Delsarte–Yudin bounds for 126 pure states on ℂP⁷ with the long-range repulsion −√r

N = 126 pure states of a system with 8 levels act as classical particles. Unit vectors x and y have the distance r = √(1 − |⟨x,y⟩|²). The energy E sums −√r over all 7875 pairs, and E₀ is its minimum.

Bounds are rounded outwards (lower ones down, upper ones up). Gaps come from the printed bounds.

With t = |⟨x,y⟩|², a pair has f(t) = −(1 − t)^(1/4). The zonal polynomials of ℂP⁷ are P₁ = (8t − 1)/7, P₂ = (45t² − 18t + 1)/28, P₃ = (220t³ − 165t² + 30t − 1)/84, P₄ = (1001t⁴ − 1144t³ + 396t² − 44t + 1)/210, … By the addition theorem, each structure factor S_k = 1 + (1/63) Σ_pairs P_k(t) is a sum of squares. For h = Σ c_k P_k,
E = 7938 c₀ − 63 h(1) + Σ_pairs (f − h) + 63 Σ_(k≥1) c_k S_k,
so E₀ ≥ 7938 c₀ − 63 h(1) if h ≤ f and c₁, c₂, … ≥ 0.

Where should h touch f? The uniform moments are ⟨t^j⟩ = 1/8, 1/36, 1/120, … If S₁ to S_m vanished, a particle's 125 partners would have Σ t^j = 126⟨t^j⟩ − 1 = 59/4, 5/2, 1/20, … up to j = m. Rule m, the Gauss or Radau quadrature for these sums, puts w partners at each root t of a polynomial. As f's derivatives are nonnegative, its Hermite interpolant there is an h ≤ f. Each has c_k ≥ 0, and proves E₀ ≥ 63 Σ w f. The last column is the rule's own 1 + Σ w P_(m+1)(t), which no real configuration can make negative. All entries are calculated from the unrounded t and w.
m | polynomial | t (w) | f(t) | lower bound | S_(m+1)
1 | 500t − 59 | 0.118 (125) | −0.9691 | −7631.64 | −1.2
2 | t(59t − 10) | 0 (37.98), 0.169 (87.03) | −1.000, −0.9546 | −7626.267 | 0.98
At m = 3, 155t² + 50t − 9 has a root outside (0, 1). Rule 2 has S₄ = 1.3, S₅ = 0.82, S₆ = 1.1, S₇ = 0.97, S₈ = 1.0, and nothing negative up to k = 14, so by duality those degrees add nothing.

For an explicit h of degree 2, round the nodes to 0, 0.15, 0.15 (doubled where h is tangent). Calculated unrounded and shown to 7 decimals, f's divided differences are
order 0: −1, −0.9601846, −0.9601846
order 1: 0.2654361, 0.2824072
order 2: 0.1131411
h = −1 + 0.2654361t + 0.1131411t(t − 0.15)
= −1 + 0.2484649t + 0.1131411t²
= −0.9657991 + 0.2570062 P₁ + 0.0703989 P₂.
Here f − h = t(t − 0.15)² f⁽³⁾(ξ)/6 ≥ 0, h(1) = −0.638394 and E₀ ≥ −7626.30.

The best of 48 numerical descents has, numerically, 126 inequivalent sites, with t from 3×10⁻⁵ to 0.287. Its verified energy gives −7626.267 ≤ E₀ ≤ −7626.033. Random positions average −7603.45, so the correlation energy (the amount that the upper bound saves) is 22.58. Relative to the correlation energy, the gap is 25% at degree 1 and 1.0% at 2.

Of the remaining gap of 0.234, Σ (f − h) supplies 97.1% (all shares are uncertified, and from unrounded values). Here the trial's pairs are assigned to the relaxed optimum's nearest shell in t:
r | partners, relaxed | partners, trial | share of gap
0.911 | 87.0 | 77.63 | 55.4%
1.000 | 38.0 | 47.37 | 41.7%
The S_k supply 2.9%. Forbidding P_k at degree 2 adds the last column to the relative gap. A 0 means zero within the solvers' tolerance.
k | c_k | relaxed S_k | trial S_k | share of gap | loss
1 | 0.258 | 0 | 1.1×10⁻⁶ | under 0.1% | 1100%
2 | 0.0723 | 0 | 0.0015 | 2.9% | 24%

No slack term can exceed the gap, so a ground state has every r ≥ 0.16 (by interval bounds on the last f − h; the trial's least is 0.844) and S₁ ≤ 0.234/(63c₁) ≤ 0.015.